Four neutrons in the 1g9/2 shell with a schematic force: bounds on the lowest I = 4 level

Four neutrons occupy one j = 9/2 orbit, a finite basis of 10 states. In MeV,
H = −2 n₀ + n₂ + n₆,
where n_J counts the pairs of angular momentum J = 0, 2, …, 8. Bound E, the lowest of the three levels with total spin I = 4.

After allowing for any numerical error, bounds are rounded outwards (lower ones down, upper ones up). Gaps and percentages come from the printed numbers.

⟨H⟩ depends only on the mean n_J ≥ 0, so minimizing it under any conditions that every state obeys bounds E from below. There are 4·3/2 = 6 pairs, so E ≥ 6·(−2) = −12. Written as a sum over pairs, I² fixes X = 6 n₂ + 20 n₄ + 42 n₆ + 72 n₈ at I(I + 1) + 4·2·j(j + 1) = 20 + 198 = 218. These sum rules give −5.95, at n₀ = 107/36 and n₈ = 109/36.

The square of the rank-k multipole operator (k = 2, …, 9) can't be negative. Recoupled into pairs, it is G_k = 4 + 2 Σ R_k(J) n_J ≥ 0, with R_k(J) = −10{9/2 9/2 J; 9/2 9/2 k} (a 6j symbol). With v particles unpaired (the seniority), the quasi-spin Casimir gives n₀ = (4 − v)(8 − v)/20. The levels divide into 1 with v = 2 and 2 with v = 4, so n₀ ≤ 3/5.

Of these 9 inequalities the minimum violates five. Each step imposes the violated one that raises the bound most. Only the closest runners-up are named, and bounds come from the unrounded minima.
1. Imposing n₀ ≤ 3/5 gives E ≥ −1.20, at n₀ = 3/5, n₄ ≈ 3.28 and n₈ = 55/26. In its place, G₅ (which was −3.4) would give −2.92, G₃ (which was −4.9) would give −3.14 and G₉ (which was −1.9) would give −3.59.
Now all 9 hold. The linear program's multipliers give a certificate, in which no term after the first is negative in this sector. Using Σ n_J = 6,
H = −1.2 + n₂ + n₆ + 2 (3/5 − n₀) ≥ −1.2.
Leaving out one group at a time, the linear program falls to −2.88 without seniority, and can spare the even-rank G_k or the odd-rank G_k.

Trial states in this sector bound E from above. The one of seniority 2, with n_J ≈ 0.60, 0.68, 1.04, 2.40, 1.28, gives E ≤ 1.88. One of greatest G₂, with n_J ≈ 0, 2.06, 1.00, 0.87, 2.07, gives E ≤ 2.93. The best I = 4 vector in 13 determinants (10 ms), with n_J ≈ 0.41, 0.45, 2.17, 1.39, 1.58, gives E ≤ 1.01. The best vector's excess of 2.21 MeV over −1.20 comes from the certificate's terms (multiplier times value in the unrounded state), led by 1·1.39 for n₆ (63%), 1·0.448 for n₂ (20%) and 2·0.186 for (3/5 − n₀) (17%).

For O of the form a†a†a† (T1) or a†a†a (T2), the three-body terms of O†O + OO† ≥ 0 cancel, which leaves 22 matrix conditions on the n_J, of size ≤ 5. Step 1 violates five, above all T2 at rank 11/2. That one implies 157 n₀ + 118 n₂ − 25 n₄ + 159 n₆ − 33 n₈ ≥ 0, where step 1 has −58, and this cut alone gives −0.90. With all 22, a minimum (uncertified) has n_J ≈ 0.60, 0.00, 3.09, 0.33, 1.98.
conditions | E ≥ | gap | time
sum rules | −5.95 | 232% | <1 ms
linear program | −1.20 | 74% | <1 ms
+ T1 | −1.20 | 74% | 20 ms
+ T2 | −0.88 | 63% | 50 ms
Gaps to the upper bound are shares of the 3 MeV spread of the pair energies. So −0.88 ≤ E ≤ 1.01 MeV, with the lower bound from the T2 row, whose own certificate isn't printed.

Nearby spins have these numbers of levels, two lower bounds and upper bound.
I | levels | linear program | + T1, T2 | E ≤
0 | 2 | −2.91 | −2.34 | −2.33
2 | 2 | −1.20 | −0.88 | 0.72
3 | 1 | 0.61 | 1.93 | 3.01
4 | 3 | −1.20 | −0.88 | 1.01
5 | 1 | 0.62 | 1.73 | 2.84
6 | 3 | −1.20 | −0.81 | −0.06
7 | 1 | 0.64 | 1.54 | 2.61
8 | 2 | −1.20 | −0.52 | 0.48
The ground state lies at or below −2.33. Run on all 11 possible spins, listed or not, the linear program proves that it has I = 0, the least bound among the rest being −1.20 at I = 2.